Weighted clusters for the SU(4) Heisenberg model on the triangular kagome lattice with the short diagonals of its dodecagons, J = (1, 1, 1, 1)

SU(4) spins, each with four colours, sit on the infinite triangular kagome lattice with the short diagonals of its dodecagons. Its 2D cell has nine sites (A1 to A3, B1 to B6), and B1(0,−1) is B1 shifted by (0,−1) cells. Each cell's 30 bonds form four symmetry classes:
class 1, J₁ = 1: A1–B1(0,−1), A1–B3(1,−1), A1–B4, A1–B6, A2–B1, A2–B2, A2–B4, A2–B5, A3–B2, A3–B3, A3–B5(−1,0), A3–B6 (making a connected net)
class 2, J₂ = 1: B1–B3(1,0), B1–B5, B2–B4, B2–B6, B3–B5(−1,0), B4–B6 (making triangles)
class 3, J₃ = 1: A1–A2, A1–A2(0,−1), A1–A3, A1–A3(1,−1), A2–A3, A2–A3(1,0) (short diagonals, making a connected net)
class 4, J₄ = 1: B1–B2, B1–B6(0,1), B2–B3, B3–B4(−1,1), B4–B5, B5–B6(1,0) (short diagonals, making hexagons)
H = Σ J Pᵢⱼ counts each bond once. Pᵢⱼ swaps two sites' colours. Bound the ground-state energy per site, e.

Bounds are rounded outwards (lower ones down, upper ones up), and a tiny safety margin can shift even round values. Gaps and percentages come from the printed numbers.

Let p₁, p₂, p₃, p₄ be the means of ⟨P⟩ over each class. Then e = (4/3)p₁ + (2/3)p₂ + (2/3)p₃ + (2/3)p₄. The contents of Young diagrams with at most four rows show 2p₁ + 2p₂ + 2p₄ ≥ −3 on a six-arm star (B1, A2, B2, B5, A1(0,1), B3(1,0), B6(0,1)) and 4p₁ + 4p₃ ≥ −3 on an eight-arm star. Multiplying by 1/3 and 1/6 and summing gives e ≥ −1.5000.

Any state bounds e from above. These repeat a unit along the given cell vectors, perhaps with commuting or disjoint gates on top, so that interval arithmetic can evaluate them on the infinite lattice.
optimized unit | repeated by | e ≤
nine unentangled spins | (1,0) (0,1) | 10⁻⁶
three 8-site and one 3-site cluster | (1,0) (1,−3) | −0.8298
three 8-site and one 3-site cluster joined by twelve 2-site gates | (1,0) (1,−3) | −0.8329

For Anderson's cluster bound, spread one cell's total couplings, 12 for p₁, 6 for p₂, 6 for p₃ and 6 for p₄, over the matching terms in a cluster, to make an operator W. Averaged over its symmetry copies, ⟨W⟩ = 9e in the ground state, so e ≥ λ/9 for its lowest eigenvalue λ. The weights can be tuned, and other terms added with weights that cancel over equivalent places, since neither changes that average. These are four of 20 clusters tried with tuned weights, each the best trade-off of bound and simplicity in its size range, except II, picked as a weaker contrast:
I, a triangle with four of its ten neighbours: A2, B1, B2, B4, B5, A3, A1(0,1)
II, B1 with four of its six neighbours and two further sites: B1, A2, A1(0,1), B2, B6(0,1), B4, B4(0,1)
III, A1 with its eight neighbours: A1, B4, B6, B1(0,−1), B3(1,−1), A2, A3, A2(0,−1), A3(1,−1)
IV, a triangle with seven of its nine neighbours: B1, A1(0,1), B3(1,0), B5, A2, A3(1,0), B4(0,1), B6(0,1), A2(0,1), A3(0,1)

The table has certified lower bounds on e, with the number of free weights in brackets. The gap is from a row's best bound to the best trial state's energy, relative to 1.6662, that state's depth below the infinite-temperature energy 5/6.
cluster | sites | bonds by class | equal weights | tuned weights | added pair terms | added three-site terms | gap | seconds
I | 7 | 6+2+2+2 | −1.8779 | −1.6667 (3) | none free | −1.6667 (5) | 50% | 0.4
II | 7 | 6+2+1+2 | −2.2853 | −2.2754 (2) | none free | none free | 87% | 0.3
III | 9 | 8+2+6+2 | −1.7020 | −1.5105 (2) | none free | not run | 41% | 0.8
IV | 10 | 10+4+6+2 | −1.7181 | −1.4975 (9) | −1.4705 (13) | not run | 38% | 8
On IV, tuned weights close 25% of the gap from −1.7181 and added pair terms 3.1%.

Number the sites of IV from 1 to 10. Each row's terms share its weight evenly.
for | terms | equal weight | mean in a ground state of that W | tuned weight
p₁ | 1–2, 2–3 | 2.4 | −0.420 | 4.85
p₁ | 1–5, 3–6 | 2.4 | −0.655 | 1.09
p₁ | 2–7, 2–8 | 2.4 | −0.625 | 4.69
p₁ | 4–5, 4–6 | 2.4 | −0.750 | 0.21
p₁ | 7–9, 8–10 | 2.4 | −0.391 | 1.16
p₂ | 1–3 | 1.5 | 0.190 | 2.85
p₂ | 1–4, 3–4 | 3 | −0.482 | 0.34
p₂ | 7–8 | 1.5 | −0.129 | 2.81
p₃ | 2–5, 2–6 | 2 | −0.103 | 2.92
p₃ | 2–9, 2–10 | 2 | −0.224 | 2.85
p₃ | 5–6 | 1 | −0.606 | 0.11
p₃ | 9–10 | 1 | −0.657 | 0.12
p₄ | 1–8, 3–7 | 6 | −0.895 | 6
Equal weights let p₁ be −0.750 on 4–5 but −0.391 on the equivalent 7–9. Tuning gives these two terms the weights 0.11 and 0.58, and both means become −0.441 in a mixture of the tuned W's lowest states. For the Young diagrams [4,2,2,2], [3,3,2,2], [3,3,3,1], [4,3,2,1], [5,2,2,1], W's lowest levels are −13.4802, −13.4771, −13.2793, −13.2040, −13.0326, and no other sector goes below the least of them. With these rounded weights, interval Cholesky factorization proves W ≥ −13.4803, so e ≥ −1.4979. The table's −1.4975 comes from a separate certificate, with the weights tuned to seven decimals.

That optimum still tells apart operators that the lattice makes equivalent. Added terms equalize the set below, the best of up to four tried, using two of the four further free weights.
added terms | mean beforehand | weight
P on 1–6, 3–5 | 0.376 | −0.22
P on 2–4 | 0.854 | 0.85
P on 7–10, 8–9 | 0.371 | −0.63
The 13 earlier weights are now 4.83, 1.3, 4.33, 0.26, 1.28, 2.64, 0.87, 2.49, 3.06, 2.85, 0.08, 0.01, 6. With this rounding, W ≥ −13.2388, so e ≥ −1.4710, a gain of 0.0269. The table's −1.4705 comes from a separate certificate, with all 13 free weights tuned to seven decimals.

The best lower bound is the table's entry for IV with added pair terms, whose certificate isn't printed. So −1.4705 ≤ e ≤ −0.8329, which is 0.8329 to 1.4705 below the unentangled state's 0.
uncertified mean | optimum of cluster IV | best trial state | difference × coefficient in e
p₁ | −0.4846 | −0.3958 | 0.1184
p₂ | −0.1993 | −0.3207 | −0.0809
p₃ | −0.2166 | −0.0252 | 0.1276
p₄ | −0.8206 | −0.1119 | 0.4725
The last column adds up to 0.6376, which is cluster IV's gap.

Retuning cluster I, without added terms, at other values of J₃ gives these bounds, beside its uncertified means:
J₃ | e ≥ | p₁ | p₂ | p₃ | p₄
0.25 | −1.5622 | −0.67 | −0.89 | 0.005 | −0.11
0.5 | −1.5717 | −0.64 | −0.69 | −0.15 | −0.30
0.75 | −1.6093 | −0.60 | −0.50 | −0.29 | −0.50
1.25 | −1.8334 | 0.25 | −1.00 | −1.00 | −1.00
1.5 | −2.0001 | 0.25 | −1.00 | −1.00 | −1.00
2 | −2.3334 | 0.25 | −1.00 | −1.00 | −1.00